Anticommutation bounds for the Kitaev model in a field on a trivalent cage of 2 triangles, 3 quadrilaterals and 5 hexagons

With Pauli matrices X, Y, Z on 16 sites, H is the sum of
3XᵢXⱼ on i–j = 1–8, 2–3, 4–5, 6–7, 9–16, 10–11, 12–13, 14–15
YᵢYⱼ on i–j = 1–2, 3–4, 5–6, 7–8, 9–10, 11–12, 13–14, 15–16
ZᵢZⱼ on i–j = 1–3, 2–5, 4–10, 6–12, 7–16, 8–9, 11–14, 13–15
−2Zᵢ on every site
Bound its lowest eigenvalue E₀.

Bounds, including those on the stars' eigenvalues, are rounded outwards (lower ones down, upper ones up). Percentages come from the printed bounds.

The 40 terms alone give E₀ ≥ −8×3 − 16×1 − 16×2 = −72. If strings P anticommute in pairs, (Σ cP)² = Σ c². Split H into such groups, and add up their minima:
  3X₁X₈ + Y₇Y₈ − 2Z₈ ≥ −√14
  3X₂X₃ + Y₁Y₂ − 2Z₂ ≥ −√14
  3X₄X₅ + Y₃Y₄ − 2Z₄ ≥ −√14
  3X₆X₇ + Y₅Y₆ − 2Z₆ ≥ −√14
  3X₉X₁₆ + Y₁₅Y₁₆ − 2Z₁₆ ≥ −√14
  3X₁₀X₁₁ + Y₉Y₁₀ − 2Z₁₀ ≥ −√14
  3X₁₂X₁₃ + Y₁₁Y₁₂ − 2Z₁₂ ≥ −√14
  3X₁₄X₁₅ + Y₁₃Y₁₄ − 2Z₁₄ ≥ −√14
  the 16 terms left, one by one, ≥ −24
So E₀ ≥ −8×√14 − 8×1 − 8×2 ≥ −53.934.

Halving some terms between two groups does better:
  1.5X₁X₈ + 0.5Y₁Y₂ − 2Z₁ ≥ −√6.5
  1.5X₁X₈ + 0.5Y₇Y₈ − 2Z₈ ≥ −√6.5
  1.5X₂X₃ + 0.5Y₁Y₂ − 2Z₂ ≥ −√6.5
  1.5X₂X₃ + 0.5Y₃Y₄ − 2Z₃ ≥ −√6.5
  1.5X₄X₅ + 0.5Y₃Y₄ − 2Z₄ ≥ −√6.5
  1.5X₄X₅ + 0.5Y₅Y₆ − 2Z₅ ≥ −√6.5
  1.5X₆X₇ + 0.5Y₅Y₆ − 2Z₆ ≥ −√6.5
  1.5X₆X₇ + 0.5Y₇Y₈ − 2Z₇ ≥ −√6.5
  1.5X₉X₁₆ + 0.5Y₉Y₁₀ − 2Z₉ ≥ −√6.5
  1.5X₉X₁₆ + 0.5Y₁₅Y₁₆ − 2Z₁₆ ≥ −√6.5
  1.5X₁₀X₁₁ + 0.5Y₉Y₁₀ − 2Z₁₀ ≥ −√6.5
  1.5X₁₀X₁₁ + 0.5Y₁₁Y₁₂ − 2Z₁₁ ≥ −√6.5
  1.5X₁₂X₁₃ + 0.5Y₁₁Y₁₂ − 2Z₁₂ ≥ −√6.5
  1.5X₁₂X₁₃ + 0.5Y₁₃Y₁₄ − 2Z₁₃ ≥ −√6.5
  1.5X₁₄X₁₅ + 0.5Y₁₃Y₁₄ − 2Z₁₄ ≥ −√6.5
  1.5X₁₄X₁₅ + 0.5Y₁₅Y₁₆ − 2Z₁₅ ≥ −√6.5
  the 8 terms left, one by one, ≥ −8
So E₀ ≥ −16×√6.5 − 8×1 ≥ −48.793.

Or split H into stars, each with the field on a site and half of each of its bonds. Their lowest eigenvalues are at least −2.959 for {1…16}, so E₀ ≥ −47.344.

From above, take a stabilizer state with Z₂ = Z₃ = Z₉ = Z₁₀ = Z₁₁ = Z₁₂ = Z₁₃ = Z₁₆ = +1 and X₁X₈ = X₄X₅ = X₆X₇ = X₁₄X₁₅ = −1. The other 28 terms average 0, as each anticommutes with one of these (X₂X₃ with Z₂, X₉X₁₆ with Z₉, X₁₀X₁₁ with Z₁₀, X₁₂X₁₃ with Z₁₂, Y₁Y₂ with Z₂, Y₃Y₄ with Z₃, Y₅Y₆ with X₄X₅, Y₇Y₈ with X₁X₈, …). So E₀ ≤ −4×3 − 8×2 = −28.

A Lanczos vector on 65,536 states certifies E₀ ≤ −36.53601. Relative to that upper bound, the groups are 34% off, the stars 30% and the stabilizer state 23%. A moment bound minimizes ⟨H⟩ requiring only ⟨O†O⟩ ≥ 0, for O in the span of 1 and:
  the 48 single Paulis (248 moments after symmetry): E₀ ≥ −43.266, 18% off
  the 40 terms, knowing only which anticommute (Lovász): E₀ ≥ −47.329, 30% off
  the terms, with their true products (716 moments, 0.3 s): E₀ ≥ −37.216, 1.9% off
  + all strings on a site or bond (4467 moments, 23 s): E₀ ≥ −36.591, 0.15% off

Uncertified means of each type of term:
term | Lovász | last relaxation | a ground state
XX | −0.507 | −0.723 | −0.724
YY | −0.169 | −0.196 | −0.182
ZZ | −0.845 | 0.367 | 0.387
Z | 0.845 | 0.644 | 0.650